The spin of six strongly repelling electrons on a wheel with 6 spokes

The seven sites have one orbital each, and the 12 bonds are 1–2–…–7, 1–6, 1–7, 2–7, 3–7, 4–7 and 5–7. The Hamiltonian is H = −t Σ hᵢⱼ + U Σ nᵢ↑nᵢ↓, where hᵢⱼ = Σσ (c†ᵢσ cⱼσ + h.c.) hops along a bond. Here t = −1, so energies are in units of |t|.

This finite Hubbard model holds six electrons, and E(S) is its lowest energy with total spin S. Which spin does the ground state have at large U, and from which U on can that be proved?

Each U that suffices for the proof is rounded up, and any U up to which a trial state wins is rounded down. Ratios come from the printed numbers.

The one-electron levels are −2, −1.64575, −1 (twice), 1 (twice) and 3.64575. The fully polarized state fills the lowest six, for an energy of −3.6458 at any U. There is one hole, and the product of the matrix elements −t is positive around every loop, so Nagaoka's theorem puts that state among the lowest at U = ∞. Let T be the hopping, P project on states with no doubly occupied site, and Q = 1 − P. At U = ∞ only PTP is left.

S | multiplets in P | in Q | lowest of T | lowest of PTP
0 | 35 | 455 | −9.2915 | −3.36932
1 | 63 | 525 | −9.2915 | −3.39114
2 | 35 | 105 | −6.6458 | −3.50017
3 | 7 | 0 | −3.6458 | −3.64575

The septet wins at U = ∞, and since that state feels no repulsion, its energy E* ≈ −3.64575 is an upper bound at every U. For another spin, let γ be the height of PTP above E*, and κ the depth of T below E*, so that Q(H − E*)Q ≥ U − κ. With B = QTP, the Schur complement shows that this spin lies above E* once U > κ + ‖B(PTP − E*)⁻¹B†‖, and more crudely once U > κ + ‖B‖²/γ. For S = 0 the crude value is about 5.6458 + 26.38/0.27643. Keeping all of QHQ gives the exact U at which the spin passes E*. Each value is rounded up and verified (0.4 s in all), and covers every larger U.

S | κ | γ | ‖B‖² | U that suffices: crude | with the resolvent | with all of QHQ
0 | 5.6458 | 0.27643 | 26.38 | 102 | 41.6 | 34.8
1 | 5.6458 | 0.25461 | 23.72 | 98.9 | 38.6 | 31.7
2 | 3.0001 | 0.14558 | 16.51 | 117 | 35.4 | 31.1

So the ground state is a septet for every U ≥ 34.8. The crude test asks for 3.4 times that, and the resolvent for 1.20 times. The limit is set by S = 0, although S = 2 comes closer at U = ∞. A trial state with S = 0 beats E* at U = 34.7 and below. Uncertified values of E(S) − E*, for the spins that depend on U, are:

U | S = 0 | S = 1 | S = 2
1 | −4.420 | −4.521 | −2.331
2 | −3.493 | −3.555 | −1.777
5 | −1.885 | −1.680 | −0.791
10 | −0.795 | −0.623 | −0.303
20 | −0.200 | −0.151 | −0.081
50 | 0.084 | 0.094 | 0.055
100 | 0.180 | 0.175 | 0.100

Other electron numbers N < 7 go the same way.

N | E* | other S | κ | γ | ‖B‖² | U with the resolvent | with all of QHQ
2 | −3.6458 (S = 1) | 0 | 0.3542 | 0.1695 | 16.00 | 9.72 | 5.72
3 | −4.9262 (S = 1/2) | 3/2 | −0.2805 | 0.2805 | 0.00 | 0 | 0
4 | −5.6458 (S = 2) | 0 | 1.6457 | 0.7426 | 22.86 | 8.8 | 4.06
4 | the same | 1 | 1.0000 | 0.4129 | 17.99 | 9.78 | 6.18
5 | −4.9413 (S = 3/2) | 1/2 | 3.3502 | 0.2198 | 22.76 | 23.6 | 18.5
5 | the same | 5/2 | −0.2956 | 0.2956 | 0.00 | 0 | 0